A lower bound worked in full for the phenoxyl radical (C₆H₅O) with C4–H3 at 1.8 Å, (3e, 3o)

The model geometry is planar C2v, with these bond lengths in Å: C1–O 1.24; C1–C2, C1–C6 1.45; C2–C3, C5–C6 1.37; C3–C4, C4–C5 1.40; C2–H1, C6–H5 1.08; C3–H2, C5–H4 1.08; C4–H3 1.08. Angles: C6–C1–C2 116°, C3–C2–C1 121°, H1–C2–C1 117°, H2–C3–C2 120°. From there C4–H3 is set to 1.8 Å, the pieces moving rigidly. H is the Coulomb Hamiltonian of 3 electrons in the 3 natural orbitals of a ²B₁ CASSCF/6-31G solution, with 23 inner orbitals (12 a₁, 1 a₂, 2 b₁, 8 b₂) kept full.

Orbitals (C2v labels; main atomic weights):
1 (a₁): σ(C4–H3); H3 1s 49%, C4 2p 40%
2 (b₁): mixed π; O 2p 66%, C2/C6 2p 21%
3 (a₁): σ*(C4–H3); H3 1s 51%, C4 2p 34%

With E_pq = Σ_σ a†_pσ a_qσ, and leaving out the constant energy of the nuclei and inner orbitals, H = Σ h_pq E_pq + ½ Σ (pq|rs)(E_pq E_rs − δ_qr E_ps). The integrals below, rounded to whole millihartrees (mEh), define this finite model, whose lower bounds say nothing about the continuum. Those not related to them by permutation symmetry are zero.
h₁₁ = −1104, h₂₂ = −707, h₃₃ = −832, h₁₃ = −27
(11|11) = 502, (22|22) = 489, (33|33) = 532, (11|22) = 142, (11|33) = 503, (22|33) = 145
(12|12) = 2, (13|13) = 171, (23|23) = 2
(11|13) = −3, (12|23) = 2, (13|22) = 30, (13|33) = −5

Enclose its lowest doublet energy E by a trial state and a certificate short enough to check.

Energy bounds are rounded outwards (lower ones down, upper ones up), and floors on eigenvalues and the certificate's constant are rounded down. Gaps come from the printed energies.

The determinant Φ with occupations |210⟩ has E₀ = 2h₁₁ + h₂₂ + (11|11) + 2(11|22) − (12|12) = −2131. These orthogonal functions have its spin:
E₃₁²Φ/2, with coupling to Φ (13|13) = 171, lies −2h₁₁ + 2h₃₃ − (11|11) + (33|33) − 2(11|22) + 2(22|33) + (12|12) − (23|23) = 580 above it
On Φ and these, H − E₀ has the lower triangle [0; 171, 580]. The coefficients 1, −0.27 give E ≤ −2131 − 50.058/1.0729 ≤ −2177.65. Full CI, which is numerically exact, gives E ≤ −2177.719, so the correlation energy E₀ − E is 46.719 mEh.

On 3 electrons, H is a sum over pairs of K = (h + h′)/2 + v, where h and h′ act on the pair's two electrons and v is their repulsion. A doublet has on average 1.5 singlet and 1.5 triplet pairs. Each costs at least K's lowest eigenvalue for its spin (the D condition). The normalized pair 11 has 2×(−1104)/2 + 502 = −602.0, and 12 has (−1104 − 707)/2 + 142 ± 2. Here are K's blocks, as rounded lower triangles, each with a floor on its eigenvalues that was proved by exact elimination.
Singlet 11, 13, 22, 33: [−602.0; −23.3, −294.0; 2.0, 2.8, −218.0; 171.0, −26.2, 2.0, −300.0] ≥ −679.5
Singlet 12, 23: [−761.5; 18.5, −622.5] ≥ −764.0
Triplet 12, 23: [−765.5; −14.5, −626.5] ≥ −767.0
Triplet 13: −636.0
So E ≥ −1.5×764.0 − 1.5×767.0 = −2296.5, a gap of 254% of the correlation energy.

Holes give the Q condition. The full shell has the Fock elements F₁₁ = −1104 + 502 + 2×142 − 2 + 2×503 − 171 = 515, F₂₂ = −707 + 489 + 2×142 − 2 + 2×145 − 2 = 352, F₃₃ = −832 + 532 + 2×503 − 171 + 2×145 − 2 = 823 and F₁₃ = 23, and the energy tr(h + F) = −953. Its 3 holes have −F for h and the same repulsion, and form 1.5 singlet and 1.5 triplet pairs.
Singlet 11, 13, 22, 33: [−13.0; −20.5, 5.0; 2.0, 2.8, 137.0; 171.0, −23.3, 2.0, −291.0] ≥ −372.8
Singlet 12, 23: [−289.5; 20.5, −440.5] ≥ −443.3
Triplet 12, 23: [−293.5; −16.5, −444.5] ≥ −446.3
Triplet 13: −337.0
So E ≥ −953 − 1.5×443.3 − 1.5×446.3 = −2287.4, a gap of 235%.

Subtracting squares first does better. Let γ_pq = ⟨E_pq⟩ and Γ_pq,rs = Σ_στ ⟨a†_pσ a†_qτ a_sτ a_rσ⟩ = Γ_qp,sr = Γ_rs,pq in a real state, so that ⟨H⟩ = Σ h_pq γ_pq + ½ Σ (pr|qs) Γ_pq,rs. ‖B‖² is ⟨B†B⟩ summed over any spin components, and σ_pq = a†_p σ a_q with Pauli's matrices.
s₁ = ‖−E₂₂ − 0.1E₁₃ − 0.03E₃₁ + 1‖² = 1 + 0.0009γ₁₁ − γ₂₂ + 0.01γ₃₃ − 0.26γ₁₃ + 0.0109Γ₁₃,₃₁ + Γ₂₂,₂₂ + 0.006Γ₁₁,₃₃ + 0.26Γ₁₂,₃₂
s₂ = ‖E₁₃ + 0.27E₃₁ − 0.05E₂₂ + 0.05‖² = 0.0025 + 0.0729γ₁₁ − 0.0025γ₂₂ + γ₃₃ + 0.127γ₁₃ + 1.0729Γ₁₃,₃₁ + 0.0025Γ₂₂,₂₂ + 0.54Γ₁₁,₃₃ − 0.127Γ₁₂,₃₂
s₃ = ‖σ₁₃ − 0.27σ₃₁ − 0.02σ₂₂‖² = 0.2187γ₁₁ + 0.0012γ₂₂ + 3γ₃₃ − 2.1458Γ₁₃,₁₃ − 1.0729Γ₁₃,₃₁ − 0.0012Γ₂₂,₂₂ + 1.62Γ₁₁,₃₃ + 0.0584Γ₁₂,₂₃ + 0.0292Γ₁₂,₃₂

In ⟨H⟩ − 290.9s₁ − 107s₂ − 63.1s₃, these coefficients change:
constant: −290.9 − 0.0025×107 ≥ −291.17
γ₁₁: −1104 − 0.0009×290.9 − 0.0729×107 − 0.2187×63.1 ≈ −1125.86
γ₂₂: −707 + 290.9 + 0.0025×107 − 0.0012×63.1 ≈ −415.91
γ₃₃: −832 − 0.01×290.9 − 107 − 3×63.1 ≈ −1131.21
γ₁₃: −54 + 0.26×290.9 − 0.127×107 ≈ 8.05
Γ₁₃,₁₃: 503 + 2.1458×63.1 ≈ 638.4
Γ₁₃,₃₁: 171 − 0.0109×290.9 − 1.0729×107 + 1.0729×63.1 ≈ 120.73
Γ₂₂,₂₂: 244.5 − 290.9 − 0.0025×107 + 0.0012×63.1 ≈ −46.59
Γ₁₁,₃₃: 171 − 0.006×290.9 − 0.54×107 − 1.62×63.1 ≈ 9.25
Γ₁₂,₂₃: 4 − 0.0584×63.1 ≈ 0.31
Γ₁₂,₃₂: 60 − 0.26×290.9 + 0.127×107 − 0.0292×63.1 ≈ −3.89
Sharing each, unrounded, among its equal moments gives new integrals, and a new K.
Singlet 11, 13, 22, 33: [−623.86; −1.40, −369.41; 2.00, 2.83, −509.09; 9.25, −4.23, 2.00, −599.21] ≥ −626.97
Singlet 12, 23: [−626.89; 0.22, −626.56] ≥ −627.00
Triplet 12, 23: [−630.89; 0.09, −630.56] ≥ −630.92
Triplet 13: at least −610.87
So E ≥ −291.17 − 1.5×627.00 − 1.5×630.92 = −2178.05, a gap of 0.71%, and with the short trial state −2178.05 ≤ E ≤ −2177.65.

What each square buys, with the weights optimized afresh each time:
square | E ≥ with those up to it | E ≥ with all but it
s₁ | −2208.4 | −2296.4
s₂ | −2189.4 | −2194.2
s₃ | −2178.0 | −2189.4

A semidefinite program over all squares of aa, a†a† and a†a (DQG) certifies −2177.740 (a gap of 0.045%, in 0.04 s). Adding T1 and T2′, the sums of two squares of cubic operators whose three-electron terms cancel, gives −2177.720 (exact but for rounding).